Weighted clusters for the mixed-spin (1, 1/2) Heisenberg model on the two-sublattice hyperhoneycomb lattice, J = (1, 0.5)

Spins 1 (A sites) and 1/2 (B sites) sit on the infinite hyperhoneycomb lattice (the three-coordinated net (10,3)-b). Its 3D cell has four sites (A1, A2, B1, B2), and B1(0,1,0) is B1 shifted by (0,1,0) cells. Each cell's six bonds form two symmetry classes:
class 1, J₁ = 1: A1–B2, A2–B1 (making dimers)
class 2, J₂ = 0.5: A1–B1, A1–B1(0,1,0), A2–B2(0,0,−1), A2–B2(1,0,−1) (making chains)
H = Σ J Sᵢ·Sⱼ counts each bond once, with ħ = 1. Bound the ground-state energy per site, e.

Bounds are rounded outwards (lower ones down, upper ones up), and a tiny safety margin can shift even round values. Unless stated otherwise, gaps and percentages come from the printed numbers.

Let c₁, c₂ be the means of ⟨S·S⟩ over each class. Then e = 0.5 c₁ + 0.5 c₂. Adding angular momenta shows c₁ + c₂ ≥ −3/2 on a two-arm star (B1, A1, A2). Multiplying by 0.5 gives e ≥ −0.7500.

Any state bounds e from above. These repeat a unit along the given cell vectors, perhaps with commuting or disjoint gates on top, so that interval arithmetic can evaluate them on the infinite lattice.
optimized unit | repeated by | e ≤
four unentangled spins | (1,0,0) (0,1,0) (0,0,1) | −0.5 + 10⁻⁶
four spins with 6 commuting gates exp(−iθSᶻSᶻ), one a bond, in local axes | (1,0,0) (0,1,0) (0,0,1) | −0.6477
one 12-site cluster | (1,2,−1) (1,0,0) (0,1,1) | −0.6405
two 12-site clusters joined by two 4-site, four 3-site and two 2-site gates | (2,0,0) (1,2,−1) (1,−1,−1) | −0.6583

For Anderson's cluster bound, spread one cell's total couplings, 2 for c₁ and 2 for c₂, over the matching terms in a cluster, to make an operator W. Averaged over its symmetry copies, ⟨W⟩ = 4e in the ground state, so e ≥ λ/4 for its lowest eigenvalue λ. The weights can be tuned, and other terms added with weights that cancel over equivalent places, since neither changes that average. These are six of 44 clusters tried with tuned weights, each the best trade-off of bound and simplicity in its size range, except VI, picked as a weaker contrast:
I, a class-2 bond with one of its four neighbours: A1, B1, A2
II, a class-2 bond with three of its four neighbours: A1, B1, A2, B2, A1(0,−1,0)
III, a class-2 bond with its four neighbours and two further sites: A1, B1, A2, B2, A1(0,−1,0), B1(0,1,0), A2(0,0,1), A2(−1,0,1)
IV, a class-2 bond with its four neighbours and four further sites: A1, B1, A2, B2, A1(0,−1,0), B1(0,1,0), A2(0,1,0), B2(0,−1,0), A2(0,0,1), A2(−1,0,1)
V, a class-2 bond with its four neighbours and five further sites: A1, B1, A2, B2, A1(0,−1,0), B1(0,1,0), A2(0,1,0), B2(0,−1,0), A1(0,1,0), A2(0,0,1), A2(−1,0,1)
VI, B1 with two of its three neighbours and eight further sites: B1, A1, A1(0,−1,0), B2, B2(0,−1,0), B1(0,1,0), B1(0,−1,0), A1(0,1,0), A1(0,−2,0), B1(0,2,0), B1(0,−2,0)

The table has certified lower bounds on e, with the number of free weights in brackets. The gap is from a row's best bound to the best trial state's energy, relative to that energy's magnitude, 0.6583.
cluster | sites | bonds by class | equal weights | tuned weights | added pair terms | added four-site terms | gap | seconds
I | 3 | 1+1 | −0.7501 | none free | none free | not run | 14% | <0.1
II | 5 | 2+2 | −0.7273 | −0.6892 (2) | −0.6887 (4) | −0.6887 (5) | 4.6% | 0.1
III | 8 | 2+5 | −0.7113 | −0.6843 (4) | −0.6757 (12) | −0.6755 (25) | 2.6% | 1
IV | 10 | 4+5 | −0.7101 | −0.6813 (6) | −0.6727 (23) | −0.6725 (105) | 2.2% | 30
V | 11 | 4+6 | −0.6998 | −0.6793 (7) | −0.6715 (34) | not run | 2.0% | 16
VI | 11 | 2+8 | −0.8671 | −0.8200 (3) | −0.8174 (13) | −0.8161 (112) | 24% | 37
On V, tuned weights close 49% of the gap from −0.6998 and added pair terms 19%. The 10 sites of IV beat the 11 of VI by 0.1436.

Number the sites of IV from 1 to 10. Each row's terms share its weight evenly.
for | terms | equal weight | mean in a ground state of that W | tuned weight
c₁ | 1–4 | 0.5 | −0.662 | 0.65
c₁ | 2–3 | 0.5 | −0.755 | 1.2
c₁ | 5–8 | 0.5 | −0.985 | 0.07
c₁ | 6–7 | 0.5 | −0.863 | 0.08
c₂ | 1–2 | 0.4 | −0.557 | 0.74
c₂ | 1–6 | 0.4 | −0.588 | 0.11
c₂ | 2–5 | 0.4 | −0.566 | 0.63
c₂ | 4–9, 4–10 | 0.8 | −0.655 | 0.52
Equal weights let c₁ be −0.985 on 5–8 but −0.662 on the equivalent 1–4. Tuning gives these two terms the weights 0.070 and 0.65, and both means become −0.823 in a mixture of the tuned W's lowest states. For total Sᶻ = 2, 3, 4, 5, 6, W's lowest levels are −2.7251, −2.7251, −2.7251, −2.6400, −2.4334, and no other sector goes below the least of them. With these rounded weights, interval Cholesky factorization proves W ≥ −2.7251, so e ≥ −0.6813.

That optimum still tells apart operators that the lattice makes equivalent. Added terms equalize the sets (a), (b) and (c) in turn, each the best of up to four tried, using five of the 17 further free weights.
set | added terms | mean just before its turn | weight
(a) | S·S on 1–3 | 0.891 | −0.07
(a) | S·S on 1–7 | 0.846 | −0.37
(a) | S·S on 1–9, 1–10 | 0.917 | 0.37
(a) | S·S on 3–5 | 0.949 | 0.07
(b) | S·S on 1–5 | 0.855 | −0.08
(b) | S·S on 9–10 | 1.000 | 0.08
(c) | S·S on 1–8 | −0.462 | −0.05
(c) | S·S on 4–5 | −0.351 | 0.05
The eight earlier weights are now 1.45, 0.43, 0.04, 0.08, 0.29, −0.03, 0.25, 1.49. With this rounding, W ≥ −2.6939, so e ≥ −0.6735, a gain of 0.0078. With unrounded weights, the three steps bring 65%, 27% and 8% of the gain. The table's −0.6727 comes from a separate certificate, with all 23 free weights tuned to seven decimals.

The best lower bound is the table's entry for V with added pair terms, whose certificate isn't printed. So −0.6715 ≤ e ≤ −0.6583, which is 0.1583 to 0.1715 below the unentangled state's −0.5. Quantum Monte Carlo on 1024 sites at temperature 1/20 gives an uncertified −0.6636 ± 0.0001, 60% of the way from the lower bound to the upper.
uncertified mean | optimum of cluster V | best trial state | difference × coefficient in e
c₁ | −0.8185 | −0.8281 | −0.0048
c₂ | −0.5244 | −0.4885 | 0.0180
The last column adds up to 0.0132, which is cluster V's gap.

Retuning cluster IV, without added terms, at other values of J₂ gives these bounds, beside its uncertified means:
J₂ | e ≥ | c₁ | c₂
−0.1 | −0.5216 | −0.99 | 0.25
0.1 | −0.5175 | −0.99 | −0.23
0.3 | −0.5842 | −0.92 | −0.42
0.7 | −0.7968 | −0.74 | −0.61
0.9 | −0.9231 | −0.68 | −0.65
1.3 | −1.1929 | −0.58 | −0.69
Used as a trial state at another J₂, the original ground state has energy e + (c₂)(J₂ − 0.5), which can't be below that row's bound. Since e ≤ −0.6583, J₂ = 0.9 gives c₂ ≥ (−0.9231 + 0.6583)/0.4 ≥ −0.662 and J₂ = 0.3 gives c₂ ≤ (−0.5842 + 0.6583)/(−0.2) ≤ −0.370.